Weighted clusters for the transverse-field Ising ferromagnet on a partly bond-decorated ruby lattice, J = (−1, −1), h = 3

Spins 1/2 with Pauli matrices X, Y, Z sit on the infinite ruby lattice with an extra site on each bond of one kind. Its 2D cell has twelve sites (A1 to A6, B1 to B6), and B2(1,0) is B2 shifted by (1,0) cells. Each cell's 18 bonds form two symmetry classes:
class 1, J₁ = −1: A1–A3, A1–A5, A2–A4, A2–A6, A3–A5, A4–A6 (original bonds, making triangles)
class 2, J₂ = −1: A1–B1, A1–B4, A2–B1, A2–B2, A3–B2(1,0), A3–B6, A4–B3, A4–B4(0,−1), A5–B3(1,0), A5–B5, A6–B5, A6–B6(0,−1) (making dodecagons)
H = Σ J ZᵢZⱼ − h Σ Xᵢ counts each bond once, with h = 3. Bound the ground-state energy per site, e.

Bounds are rounded outwards (lower ones down, upper ones up), and a tiny safety margin can shift even round values. Gaps and percentages come from the printed numbers.

Let z₁, z₂ be the means of ⟨ZZ⟩ over each class and x(A), x(B) those of ⟨X⟩ over each letter's sites. Then e = −0.5 z₁ − z₂ − 1.5 x(A) − 1.5 x(B). A site's X term anticommutes with its half of its bonds, of norm 2 at an A site and 1 at a B site. Their squares add, so e ≥ −(1/2)√(3² + 2²) − (1/2)√(3² + 1²) ≥ −3.3840.

Any state bounds e from above. These repeat a unit along the given cell vectors, perhaps with commuting or disjoint gates on top, so that interval arithmetic can evaluate them on the infinite lattice.
optimized unit | repeated by | e ≤
twelve unentangled spins | (1,0) (0,1) | −3.0072
twelve spins with 18 commuting gates exp(−iθSᶻSᶻ), one a bond, in local axes | (1,0) (0,1) | −3.1254
one 15-site and one 9-site cluster | (1,0) (1,−2) | −3.1066
one 12-site cluster joined by three 4-site gates | (1,0) (0,1) | −3.1346

For Anderson's cluster bound, spread one cell's total couplings, −6 for z₁, −12 for z₂, −18 for x(A) and −18 for x(B), over the matching terms in a cluster, to make an operator W. Averaged over its symmetry copies, ⟨W⟩ = 12e in the ground state, so e ≥ λ/12 for its lowest eigenvalue λ. The weights can be tuned, and other terms added with weights that cancel over equivalent places, since neither changes that average. These are six of 50 clusters tried with tuned weights, each the best trade-off of bound and simplicity in its size range, except IV, picked as a weaker contrast:
I, A1 with its four neighbours: A1, A3, A5, B1, B4
II, A1 with its four neighbours and two further sites: A1, A3, A5, B1, B4, A2, A4(0,1)
III, A1 with its four neighbours and four further sites: A1, A3, A5, B1, B4, B5, B6, A2, A4(0,1)
IV, a class-1 triangle with its six neighbours: A1, A3, A5, B1, B4, B5, B6, B2(1,0), B3(1,0)
V, A1 with its four neighbours and six further sites: A1, A3, A5, B1, B4, B5, B6, A2, A4(0,1), B2(1,0), B3(1,0)
VI, A1 with its four neighbours and eight further sites: A1, A3, A5, B1, B4, B5, B6, A2, A4(0,1), B2(1,0), B3(1,0), A6, A6(0,1)

The table has certified lower bounds on e, with the number of free weights in brackets. The gap is from a row's best bound to the best trial state's energy, relative to that energy's magnitude, 3.1346.
cluster | sites | bonds by class | equal weights | tuned weights | added pair terms | added three-site terms | gap | seconds
I | 5 | 3+2 | −3.2504 | −3.1754 (2) | −3.1754 (4) | −3.1754 (6) | 1.3% | 0.1
II | 7 | 3+4 | −3.2132 | −3.1510 (4) | −3.1496 (8) | −3.1496 (12) | 0.48% | 0.3
III | 9 | 3+6 | −3.2200 | −3.1484 (6) | −3.1449 (21) | −3.1449 (71) | 0.33% | 3
IV | 9 | 3+6 | −3.1691 | none free | none free | none free | 1.1% | <0.1
V | 11 | 3+8 | −3.2148 | −3.1437 (8) | −3.1414 (46) | not run | 0.22% | 4
VI | 13 | 5+10 | −3.1820 | −3.1412 (11) | not run | not run | 0.21% | 16
On VI, tuned weights close 86% of the gap from −3.1820. The 7 sites of II beat the 9 of IV by 0.0195.

Number the sites of II from 1 to 7. Each row's terms share its weight evenly.
for | terms | equal weight | mean in a ground state of that W | tuned weight
z₁ | 1–2, 1–3 | −4 | 0.397 | −6.3
z₁ | 2–3 | −2 | 0.385 | 0.3
z₂ | 1–4, 1–5 | −6 | 0.266 | −8.8
z₂ | 4–6, 5–7 | −6 | 0.251 | −3.2
x(A) | 1 | −3.6 | 0.819 | −15.9
x(A) | 2, 3 | −7.2 | 0.879 | −1.8
x(A) | 6, 7 | −7.2 | 0.964 | −0.3
x(B) | 4, 5 | −18 | 0.938 | −18
Equal weights let x(A) be 0.819 on site 1 but 0.964 on the equivalent site 6. Tuning gives these two terms the weights −16 and −0.15, and both means become 0.912 in a mixture of the tuned W's lowest states. With these rounded weights, interval Cholesky factorization proves W ≥ −37.8122, so e ≥ −3.1511. The table's −3.1510 comes from a separate certificate, with the weights tuned to seven decimals.

That optimum still tells apart operators that the lattice makes equivalent. Added terms equalize the set below, the best of up to four tried, using one of the four further free weights.
added terms | mean beforehand | weight
Y₁Y₂, Y₁Y₃ | −0.162 | −0.6
Y₂Y₃ | −0.137 | 0.6
The eight earlier weights are now −7.2, 1.2, −8.9, −3.1, −16.6, −1.1, −0.3, −18. With this rounding, W ≥ −37.7989, so e ≥ −3.1500, a gain of 0.0011. The table's −3.1496 comes from a separate certificate, with all eight free weights tuned to seven decimals.

The best lower bound is the table's entry for VI with tuned weights, whose certificate isn't printed. So −3.1412 ≤ e ≤ −3.1346, which is 0.1274 to 0.1340 below the unentangled state's −3.0072. Quantum Monte Carlo on 768 sites at temperature 1/10 gives an uncertified −3.1359 ± 0.0008.
uncertified mean | optimum of cluster VI | best trial state | difference × coefficient in e
z₁ | 0.2394 | 0.2210 | 0.0092
z₂ | 0.1961 | 0.1720 | 0.0241
x(A) | 0.9210 | 0.9317 | −0.0161
x(B) | 0.9626 | 0.9698 | −0.0108
The last column adds up to 0.0064, which differs from cluster VI's gap of 0.0066 owing to rounding.

Retuning cluster V, without added terms, at other values of h gives these bounds, beside its uncertified means:
h | e ≥ | z₁ | z₂ | x(A) | x(B)
0 | −1.5001 | 1.00 | 1.00 | 0.00 | 0.00
1 | −1.6862 | 0.92 | 0.85 | 0.27 | 0.47
2 | −2.2597 | 0.52 | 0.43 | 0.72 | 0.85
4 | −4.1020 | 0.16 | 0.14 | 0.96 | 0.98
5 | −5.0796 | 0.12 | 0.11 | 0.98 | 0.99
7 | −7.0556 | 0.08 | 0.07 | 0.99 | 0.99
Used as a trial state at another h, the original ground state has energy e + (−0.5 x(A) − 0.5 x(B))(h − 3), which can't be below that row's bound. Since e ≤ −3.1346, h = 4 gives 0.5 x(A) + 0.5 x(B) ≤ (−4.1020 + 3.1346)/(−1) ≤ 0.968 and h = 2 gives 0.5 x(A) + 0.5 x(B) ≥ (−2.2597 + 3.1346)/1 ≥ 0.874.